Weighted Anderson clusters for the spin-1 Heisenberg ladder with staggered dimerization

Each cell n ∈ ℤ has spins aₙ and bₙ of length 1 (ħ = 1), and

H = Σₙ [bₙ·aₙ₊₁ + 0.5 aₙ·bₙ₊₁ + 0.25 aₙ·bₙ].

Bound the ground-state energy per cell, e, by sharing each coupling among its copies in a finite cluster, equally and then optimally.

Gaps and percentage ranges come from the printed, rounded bounds, and the ranges are rounded outwards (lower ends down, upper ends up).

If the translates of K add up to H, then e is at least K's lowest level. All bounds are verified and rounded outwards. On the consecutive sites a₁, b₁, a₂, b₂ (written a₁…b₂), equal shares give

K = b₁·a₂ + (1/2) a₁·b₂ + (1/8) (a₁·b₁ + a₂·b₂).

For total spin 0, with a₁ + b₁ of length 0, 1 or 2, the matrix is [[−1/2, √3, 0], [√3, −1, √15/4], [0, √15/4, −2]]. The sectors of K begin at −3.0584 for total spin 0 (3 multiplets), −2.568 for 1 (6), −1.623 for 2 (6), −0.390 for 3 (3) and 1.75 for 4 (1). The lowest is a root of 32λ³ + 112λ² − 14λ − 175. So e ≥ −3.059.

On a₁…a₃, equal shares give

K = (1/2) (b₁·a₂ + b₂·a₃ + a₁·b₂) + (1/8) (a₁·b₁ + a₂·b₂).

The lowest sectors of K begin at −2.135 for total spin 0 (6 multiplets), −2.5911 for 1 (15), −2.051 for 2 (15) and −1.087 for 3 (10). So e ≥ −2.592.

The lowest multiplet has ⟨b₁·a₂⟩ = −1.88 and ⟨b₂·a₃⟩ = −1.49; ⟨a₁·b₁⟩ = −0.77 and ⟨a₂·b₂⟩ = −0.61. To first order, moving part of a positive coupling to a copy with a higher mean raises the level. Optimizing and rounding gives

K = 0.05 b₁·a₂ + 0.95 b₂·a₃ + 0.5 a₁·b₂ − 0.05 a₁·b₁ + 0.3 a₂·b₂.

The lowest sectors of K begin at −2.176 for total spin 0, −2.469 for 1, −2.4744 for 2 and −2.448 for 3. So e ≥ −2.475. This cluster's −2.470 in the table below uses the shares before rounding.

Matrix-product states of bond dimension χ give e ≤ −2.136 (χ = 2), −2.252 (χ = 4), −2.306 (χ = 8), −2.315 (χ = 16), −2.320 (χ = 32) and −2.321 (χ = 48). For 7 of the 11 clusters tried, picked by their results, the table has the lower bound with equal shares, that level's total spin, and the bound with optimized shares. A gap is the distance to −2.321 as a fraction of |e| ≈ 2.321.

cluster | spins | states | equal shares | total spin | gap | optimized | gap | time
a₁…b₂ | 4 | 81 | −3.059 | 0 | 32% | −3.059 | 32% | 0.01 s
a₁…a₃ | 5 | 243 | −2.592 | 1 | 12% | −2.470 | 6.4% | 0.03 s
a₁…b₃ | 6 | 729 | −2.551 | 0 | 9.9% | −2.459 | 5.9% | 0.04 s
a₁…a₄ | 7 | 2187 | −2.463 | 1 | 6.1% | −2.433 | 4.8% | 0.1 s
a₁…b₄ | 8 | 6561 | −2.505 | 0 | 7.9% | −2.428 | 4.6% | 0.4 s
b₁…a₅ | 8 | 6561 | −2.437 | 0 | 5.0% | −2.433 | 4.8% | 0.2 s
a₁…a₅ | 9 | 19683 | −2.429 | 1 | 4.7% | −2.383 | 2.7% | 0.9 s

So −2.383 ≤ e ≤ −2.321. The lower bound comes from the row a₁…a₅, whose shares are listed below. On a₁…a₄ optimizing gains 0.030. With the rest kept equal, reweighting bₙ·aₙ₊₁ alone recovers 19% of the unrounded gain; aₙ·bₙ₊₁ alone, 43%; aₙ·bₙ alone, 44% (separate gains need not add up).

On a₁…a₅, the rounded shares below, listed from left to right, prove e ≥ −2.383. At the optimum, some state of the lowest level gives all copies of a term one mean. The means are uncertified.

term | copies' means at equal shares | new shares | common mean at the optimum | trial state
bₙ·aₙ₊₁ | −1.69, −1.48, −1.70, −1.71 | 0.06, 0.57, 0.16, 0.21 | −1.629 | −1.614
aₙ·bₙ₊₁ | −1.39, −1.01, −1.07 | 0.15, 0.08, 0.27 | −1.088 | −0.996
aₙ·bₙ | −1.03, −0.75, −0.78, −0.71 | −0.02, 0.1, 0.12, 0.05 | −0.837 | −0.836

The classical energy is −1.75, so fluctuations deepen it by 32.6 to 36.2%. Linear spin-wave theory gives −2.2532, above [−2.383, −2.321].

With coupling J on aₙ·bₙ, the cluster a₁…a₃ has these rounded best shares. The upper bounds use χ ≤ 16.

J | equal-share bound | shares of bₙ·aₙ₊₁ | aₙ·bₙ | e ≥ | e ≤
0.125 | −2.524 | 0.05, 0.95 | −0.05, 0.175 | −2.379 | −2.224
0.375 | −2.692 | 0.05, 0.95 | −0.05, 0.425 | −2.597 | −2.430
0.5 | −2.815 | 0.1, 0.9 | 0, 0.5 | −2.732 | −2.562
0.75 | −3.106 | 0.25, 0.75 | 0, 0.75 | −3.045 | −2.860